18 free fermions in a floor plan of nine rectangles

· · A ·
· B C D
E F G ·
H I · ·

The lettered columns are 2, 1, 1 and 1 wide, and the rows, from the top, 1, 1, 3 and 2 high. Spinless fermions fill the lowest 18 levels λₙ of the continuum −∇² in their union, which has hard walls. Bound each level and the total energy. What would spin change?

Bounds are rounded outwards (lower ones down, upper ones up). Gaps and percentages come from the printed bounds.

With area 22, the Li–Yau bound on the sum is 2π×18²/22 ≥ 92.53. Cutting the region into rectangles, and freeing each side that isn't entirely wall, lowers every level. A rectangle's levels are π² times the sum of (half-waves/length)² along x and y:

piece | size | hard on | levels/π²
A | 1×1 | left, right, top | too high: 1 + (1/2)² = 5/4
BC | 2×1 | left | (1/4)² + 0 = 1/16; (3/4)² + 0 = 9/16; (1/4)² + 1 = 17/16; too high: (3/4)² + 1 = 25/16
D | 1×1 | right, bottom, top | too high: (1/2)² + 1 = 5/4
EFG | 4×3 | left, right | (1/4)² + 0 = 1/16; (1/4)² + (1/3)² = 25/144; (1/2)² + 0 = 1/4; (1/2)² + (1/3)² = 13/36; (1/4)² + (2/3)² = 73/144; (3/4)² + 0 = 9/16; (3/4)² + (1/3)² = 97/144; (1/2)² + (2/3)² = 25/36; 1 + 0 = 1; (3/4)² + (2/3)² = 145/144; (1/4)² + 1 = 17/16; too high: 1 + (1/3)² = 10/9
HI | 3×2 | left, right, bottom | (1/3)² + (1/4)² = 25/144; (2/3)² + (1/4)² = 73/144; (1/3)² + (3/4)² = 97/144; (2/3)² + (3/4)² = 145/144; 1 + (1/4)² = 17/16; too high: 1 + (3/4)² = 25/16

Hard partitions raise every level:

piece | size | levels/π²
A | 1×1 | too high: 1 + 1 = 2
BCD | 3×1 | (1/3)² + 1 = 10/9; (2/3)² + 1 = 13/9; too high: 1 + 1 = 2
EFG | 4×3 | (1/4)² + (1/3)² = 25/144; (1/2)² + (1/3)² = 13/36; (1/4)² + (2/3)² = 73/144; (3/4)² + (1/3)² = 97/144; (1/2)² + (2/3)² = 25/36; (3/4)² + (2/3)² = 145/144; (1/4)² + 1 = 17/16; 1 + (1/3)² = 10/9; (1/2)² + 1 = 5/4; 1 + (2/3)² = 13/9; (3/4)² + 1 = 25/16; too high: (5/4)² + (1/3)² = 241/144
HI | 3×2 | (1/3)² + (1/2)² = 13/36; (2/3)² + (1/2)² = 25/36; (1/3)² + 1 = 10/9; 1 + (1/2)² = 5/4; (2/3)² + 1 = 13/9; too high: 1 + 1 = 2

Crouzeix–Raviart levels μₙ on triangles of diameter at most h give 1/λₙ ≤ 1/μₙ + (0.1893h)² (Liu). This proves λ₂₂ ≥ 15.9, which lets the Lehmann–Goerisch method turn 21 piecewise polynomial Ritz functions into lower bounds. Level by level, there are four lower bounds and two upper ones:

n | ≥ cut | ≥ enclosing 5×7 box | ≥ Liu | ≥ Lehmann | ≤ Ritz | ≤ partitioned
1 | 0.61 | 0.59 | 1.17 | 1.18095 | 1.18096 | 1.72
2 | 0.61 | 1.20 | 2.21 | 2.22797 | 2.22798 | 3.57
3 | 1.71 | 1.78 | 3.20 | 3.21656 | 3.21657 | 3.57
4 | 1.71 | 2.20 | 3.76 | 3.79882 | 3.79885 | 5.01
5 | 2.46 | 2.38 | 4.75 | 4.78823 | 4.78825 | 6.65
6 | 3.56 | 3.39 | 5.35 | 5.39558 | 5.39560 | 6.86
7 | 5.00 | 3.61 | 6.38 | 6.44294 | 6.44297 | 6.86
8 | 5.00 | 3.75 | 6.82 | 6.89500 | 6.89502 | 9.94
9 | 5.55 | 4.35 | 7.30 | 7.37073 | 7.37076 | 10.49
10 | 5.55 | 4.80 | 8.70 | 8.80688 | 8.80691 | 10.97
11 | 6.64 | 5.36 | 8.87 | 9.00467 | 9.00475 | 10.97
12 | 6.64 | 5.43 | 10.36 | 10.48218 | 10.48225 | 10.97
13 | 6.85 | 6.51 | 10.72 | 10.84408 | 10.84414 | 12.34
14 | 9.86 | 6.61 | 10.89 | 11.02245 | 11.02253 | 12.34
15 | 9.93 | 6.77 | 11.09 | 11.22635 | 11.22643 | 14.26
16 | 9.93 | 7.12 | 12.12 | 12.29351 | 12.29363 | 14.26
17 | 10.48 | 7.64 | 13.26 | 13.45358 | 13.45380 | 14.26
18 | 10.48 | 8.12 | 13.91 | 14.15171 | 14.15218 | 15.43

Below, bracketing sums the cut and partitioned columns, and the finer Liu row and the last row sum theirs. The other rows are separate runs. Rows with a polynomial degree use Lehmann–Goerisch and Ritz, on meshes that are plain or graded towards the re-entrant corners. Liu's totals are compared with the last upper bound.

method | size | total ≥ | total ≤ | gap/upper | time
bracketing | 5 and 4 pieces | 102 | 171 | 40% | –
Liu, h = 0.56 | 562 edges | 122.2 | – | 14% | 60 ms
Liu, h = 0.14 | 9304 edges | 140.8 | – | 1.3% | 1.4 s
degree 2 | 171 functions | no bound, as Ritz value 21 is 16.63 | 148.3 | – | 10 ms
degree 3 | 403 functions | 138.0 | 143.2 | 3.6% | 30 ms
degree 3, graded | 949 functions | 141.1 | 142.8 | 1.2% | 60 ms
degree 5, graded | 4261 functions | 142.6021 | 142.6036 | 0.0011% | 0.3 s

With spin ½, the 18 particles can share orbitals.

up, down | lower | upper | share of the polarized energy
17, 1 | 129.63 | 129.64 | 91%
16, 2 | 118.40 | 118.41 | 83%
15, 3 | 109.32 | 109.33 | 77%
14, 4 | 101.90 | 101.91 | 71%
13, 5 | 95.667 | 95.668 | 67%
12, 6 | 90.218 | 90.220 | 63%
11, 7 | 86.179 | 86.180 | 60%
10, 8 | 84.069 | 84.071 | 59%
9, 9 | 82.633 | 82.634 | 58%